Consistent marginals for the spin-1 compass–Heisenberg J₁–J₂ chain with a field along x

Each site n ∈ ℤ has a spin Sₙ of length 1 (ħ = 1), and

H = Σₙ [Sₙ·Sₙ₊₁ + 0.5 (SˣₙSˣₙ₊₁ + Sₙ·Sₙ₊₂ + SᶻₙSᶻₙ₊₂) − Sˣₙ].

Bound the ground-state energy per site, e, by requiring a cluster's density matrix to look translation invariant.

Gaps and percentages come from the printed, rounded numbers, unless stated otherwise.

On S₁S₂S₃, sharing each term equally among its copies gives

K = (1/2) (S₁·S₂ + S₂·S₃ + S₁·S₃ + Sᶻ₁Sᶻ₃) + (1/4) (Sˣ₁Sˣ₂ + Sˣ₂Sˣ₃) − (1/3) (Sˣ₁ + Sˣ₂ + Sˣ₃),

whose translates add up to H. The lowest of the 27 levels of K is −1.89621. So e ≥ −1.8963 (bounds are verified and rounded outwards). Averaged over translations, the true state has the same reduced density matrix (marginal) on S₁S₂ and S₂S₃, and minimizing ⟨K⟩ under that condition raises the bound to −11/6. To see what matters, each row below requires one more operator to have the same mean on all its copies in the cluster. Each was picked for its gain and simplicity, from up to 13 tried at that step.

operator | copies' means in the previous optimal density matrix | e ≥ | part of the full gain so far
(Sᶻₙ)² | 0.76, 0.48, 0.76 | −1.8400 | 89%
(Sˣₙ)² | 0.640, 0.720, 0.640 | −11/6 | 100%

The multipliers of these conditions add terms that cancel between translates. Rounded, they give the certificate

K′ = 0.5 S₁·S₂ + 0.5 S₂·S₃ + 0.25 Sˣ₁Sˣ₂ + 0.25 Sˣ₂Sˣ₃ + 0.5 S₁·S₃ + 0.5 Sᶻ₁Sᶻ₃ − (1/3) Sˣ₁ − (1/3) Sˣ₂ − (1/3) Sˣ₃ + (1/6) (Sᶻ₁)² − (1/3) (Sᶻ₂)² + (1/6) (Sᶻ₃)² − (1/12) (Sˣ₁)² + (1/6) (Sˣ₂)² − (1/12) (Sˣ₃)².

The lowest of the 27 levels of K′ is −11/6. So e ≥ −11/6.

On S₁…S₄, equal shares give −1.841, and equal marginals on S₁S₂S₃ and S₂S₃S₄ give −1.515.

operator | copies' means in the previous optimal density matrix | e ≥ | part of the full gain so far | lost if only this row is dropped (from unrounded values)
SᶻₙSᶻₙ₊₁ | −0.73, 0.59, −0.73 | −1.762 | 24% | 1%
Sˣₙ | 0.69, −0.21, −0.21, 0.69 | −1.677 | 50% | 45%
Sₙ·Sₙ₊₁ | −0.91, −0.18, −0.91 | −1.611 | 71% | 25%
(Sᶻₙ)²(Sᶻₙ₊₁)² | 0.47, 0.32, 0.47 | −1.589 | 77% | 5%
(Sᶻₙ)² | 0.620, 0.675, 0.675, 0.620 | −1.584 | 79% | 2%

Rounded, the multipliers of these conditions give

K″ = 0.22 S₁·S₂ + 0.56 S₂·S₃ + 0.22 S₃·S₄ + 0.16 Sˣ₁Sˣ₂ + 0.18 Sˣ₂Sˣ₃ + 0.16 Sˣ₃Sˣ₄ + 0.25 S₁·S₃ + 0.25 S₂·S₄ + 0.25 Sᶻ₁Sᶻ₃ + 0.25 Sᶻ₂Sᶻ₄ − 0.12 Sˣ₁ − 0.38 Sˣ₂ − 0.38 Sˣ₃ − 0.12 Sˣ₄ + 0.04 Sᶻ₁Sᶻ₂ − 0.08 Sᶻ₂Sᶻ₃ + 0.04 Sᶻ₃Sᶻ₄ + 0.2 (Sᶻ₁)²(Sᶻ₂)² − 0.4 (Sᶻ₂)²(Sᶻ₃)² + 0.2 (Sᶻ₃)²(Sᶻ₄)² − 0.08 (Sᶻ₁)² + 0.08 (Sᶻ₂)² + 0.08 (Sᶻ₃)² − 0.08 (Sᶻ₄)².

The lowest of the 81 levels of K″ is −1.5927. So e ≥ −1.593. The last row's −1.584 uses the multipliers before rounding, and the full −1.515 uses all the conditions, in separate certificates.

Matrix-product states of bond dimension χ give e ≤ −1.349 (χ = 2), −1.377 (χ = 4), −1.396 (χ = 8), −1.400 (χ = 16) and −1.401 (χ = 32). The best product state found has −1.138, so the correlation energy is about 0.263. The table's three lower bounds impose no condition, equal means for the terms of H, and equal marginals. The gap from the third to −1.401 is given relative to the correlation energy.

cluster | states | no condition | terms of H | marginals | gap | time
S₁S₂S₃ | 27 | −1.8963 | −1.896 | −11/6 | 164% | 0.4 s
S₁…S₄ | 81 | −1.841 | −1.619 | −1.515 | 43% | 0.1 s

Hence −1.515 ≤ e ≤ −1.401. The lower bound comes from the marginals on S₁…S₄, by a separate certificate that is not printed. On S₁…S₄, operators outside H close 48% of the gap left at −1.619.

uncertified mean | optimum on 3 spins | on 4 | trial state
Sₙ·Sₙ₊₁ | −1.000 | −0.655 | −0.984
SˣₙSˣₙ₊₁ | −0.333 | −0.244 | −0.400
Sₙ·Sₙ₊₂ | −1.000 | −0.843 | −0.132
SᶻₙSᶻₙ₊₂ | −0.333 | −0.395 | −0.166
Sˣₙ | 0.000 | 0.118 | 0.069
(Sᶻₙ)² | 0.667 | 0.691 | 0.632
(Sˣₙ)² | 0.667 | 0.678 | 0.719

The optimum has entropy under 0.01 bits on S₁S₂S₃ but 1.58 on S₁S₂, a drop that no translation-invariant state can have. On S₁…S₄ the drop is 0.49 bits.

With coefficient g on O = Sˣₙ, equal marginals within S₁…S₄ and freshly optimized trial states with χ ≤ 16 give:

g | e ≥ | e ≤ | product state | gap | ⟨O⟩ at the optimum | in the trial state
−0.25 | −1.480 | −1.389 | −1.030 | 25% | 0.006 | 0.002
−0.5 | −1.483 | −1.390 | −1.056 | 28% | 0.018 | 0.006
−1 | −1.515 | −1.400 | −1.138 | 44% | 0.118 | 0.068
−1.5 | −1.598 | −1.476 | −1.255 | 55% | 0.207 | 0.218
−2 | −1.717 | −1.616 | −1.408 | 49% | 0.267 | 0.327